The order of the low levels of He₃⁴⁺ (line, R = 2 bohr)

Two electrons move in the continuum around fixed nuclei: He(1), He(2) and He(3) lie on a line in that order, with spacing R, where R = 2. In atomic units Ĥ = h₁ + h₂ + 1/r₁₂, with h = −∇²/2 − 2/r_He(1) − 2/r_He(2) − 2/r_He(3). Energies omit the nuclear repulsion, 2·4/2 + 4/4 = 5. The point group is D∞h, of whose rotations about the z axis only multiples of 45° are used to sort the states. Levels are numbered 1¹Σg⁺, 2¹Σg⁺, … in each sector. How much of their order can be proved?

Bounds are rounded outwards (lower ones down, upper ones up). Gaps come from the printed numbers.

The states of h below −1.11 are counted by the eigenvalues above 1 of its Birman–Schwinger kernel. Expanding that in 1518 Sturmians, with a bound on the rest, shows that eigenvalue number 18 is at most 0.971, so there are only 17: 4×σg + 3×σu + 3×πu + πg + δg. Gaussian orbitals |i⟩ approximate those, and σg + πg + σu + πu more allow for correlation. Bounds on their residuals prove h ≥ Σ eᵢ|i⟩⟨i| − 1.11(1 − P), where P projects on all 23. These are the main ones used below, with their radius about the centre of charge, their mean inverse distance from each kind of centre (which shows where they sit) and their e:

orbital | √⟨r²⟩ | ⟨1/r_He(1)⟩ | ⟨1/r_He(2)⟩ | e
1σg | 1.07 | 0.59 | 1.79 | −4.063
1σu | 2.04 | 1.12 | 0.54 | −3.536
2σg | 1.99 | 1.09 | 0.83 | −3.349
1πu | 1.89 | 0.45 | 0.68 | −2.134
2σu | 2.0 | 0.63 | 0.72 | −1.824
3σg | 2.4 | 0.42 | 0.66 | −1.787
1πg | 2.5 | 0.48 | 0.46 | −1.705

Without repulsion a configuration has its bare energy, the sum of its e. A state with an electron outside P is only known to lie above −4.063 − 1.11 = −5.173, a ceiling on every bound from these orbitals. Bazley's projection restores part of the repulsion: by Cauchy–Schwarz, 1/r₁₂ is at least the operator that is (Q r₁₂ Q)⁻¹ on a set Q of configurations and 0 elsewhere, so that replacement lowers every level. Here Q holds all 529 products, and the true Ĥ in the same space gives upper bounds (24 s). Each gap is relative to the level's distance below the one-electron ion at −4.062.

level | leading configuration (uncertified) | its bare energy | lower | upper | gap
1¹Σg⁺ | (1σg)² 73% | −4.063 − 4.063 = −8.126 | −7.338 | −7.299 | 1.2%
1³Σu⁺ | 1σg 1σu 96% | −4.063 − 3.536 = −7.599 | −7.161 | −7.151 | 0.32%
1¹Σu⁺ | 1σg 1σu 94% | −4.063 − 3.536 = −7.599 | −7.026 | −7.001 | 0.85%
1³Σg⁺ | 1σg 2σg over 99% | −4.063 − 3.349 = −7.412 | −6.931 | −6.913 | 0.63%
2¹Σg⁺ | (1σu)² 42% | −3.536 − 3.536 = −7.072 | −6.761 | −6.713 | 1.8%
2³Σu⁺ | 1σu 2σg 96% | −3.536 − 3.349 = −6.885 | −6.557 | −6.548 | 0.36%
3¹Σg⁺ | 1σg 2σg 47% | −4.063 − 3.349 = −7.412 | −6.473 | −6.389 | 3.6%
2¹Σu⁺ | 1σu 2σg 87% | −3.536 − 3.349 = −6.885 | −5.948 | −5.790 | 9.1%
4¹Σg⁺ | (2σg)² 58% | −3.349 − 3.349 = −6.698 | −5.902 | −5.757 | 8.6%
1³Πu | 1σg 1πu 96% | −4.063 − 2.134 = −6.197 | −5.690 | −5.673 | 1.1%
1¹Πu | 1σg 1πu 91% | −4.063 − 2.134 = −6.197 | −5.629 | −5.601 | 1.8%
2³Σg⁺ | 1σg 3σg 95% | −4.063 − 1.787 = −5.850 | −5.427 | −5.398 | 2.2%
5¹Σg⁺ | 1σg 3σg 80% | −4.063 − 1.787 = −5.850 | −5.392 | −5.327 | 5.1%
1¹Πg | 1σg 1πg 71% | −4.063 − 1.705 = −5.768 | −5.383 | −5.365 | 1.4%
3³Σu⁺ | 1σg 2σu 93% | −4.063 − 1.824 = −5.887 | −5.377 | −5.334 | 3.4%
1³Πg | 1σg 1πg 83% | −4.063 − 1.705 = −5.768 | −5.371 | −5.350 | 1.6%

The same calculation puts every other level at −5.303 or above, so exactly 7·1 + 2·2 + 5·3 + 2·6 = 38 states lie lower, counting each level's spin and spatial degeneracy. The proved order is 1¹Σg⁺ < 1³Σu⁺ < 1¹Σu⁺ < 1³Σg⁺ < 2¹Σg⁺ < 2³Σu⁺ < 3¹Σg⁺ < {2¹Σu⁺, 4¹Σg⁺} < 1³Πu < 1¹Πu < 2³Σg⁺ < {5¹Σg⁺, 1¹Πg, 3³Σu⁺, 1³Πg}, with overlapping enclosures in braces. Repulsion puts 2³Σg⁺ below 3³Σu⁺, although 1σg 3σg starts 0.037 above 1σg 2σu.

Separate Temple–Lehmann bounds with correlated Gaussians narrow 1¹Σg⁺ to [−7.3046307, −7.3045932], 1³Σu⁺ to [−7.152800, −7.1527869], 1¹Σu⁺ to [−7.0054721, −7.0054578] and 2³Σu⁺ to [−6.549326, −6.549299].

Where one configuration makes up at least half of both a triplet and a singlet of the same symmetry, the best of these enclosures test Hund's rule. The means are those of the pure configuration in each spin:

configuration | levels | ⟨r₁₂⟩ | ⟨1/r₁₂⟩ | singlet − triplet | lower level
1σg 1σu | 1³Σu⁺, 1¹Σu⁺ | 2.42, 1.87 | 0.470, 0.678 | [0.1473148, 0.1473422] | triplet
1σu 2σg | 2³Σu⁺, 2¹Σu⁺ | 3.59, 1.29 | 0.324, 1.15 | [0.601299, 0.759326] | triplet
1σg 1πu | 1³Πu, 1¹Πu | 2.11, 1.91 | 0.559, 0.680 | [0.044, 0.089] | triplet
1σg 3σg | 2³Σg⁺, 5¹Σg⁺ | 2.45, 2.41 | 0.472, 0.568 | [0.006, 0.100] | triplet
1σg 1πg | 1³Πg, 1¹Πg | 2.58, 2.56 | 0.448, 0.473 | [−0.033, 0.006] | undecided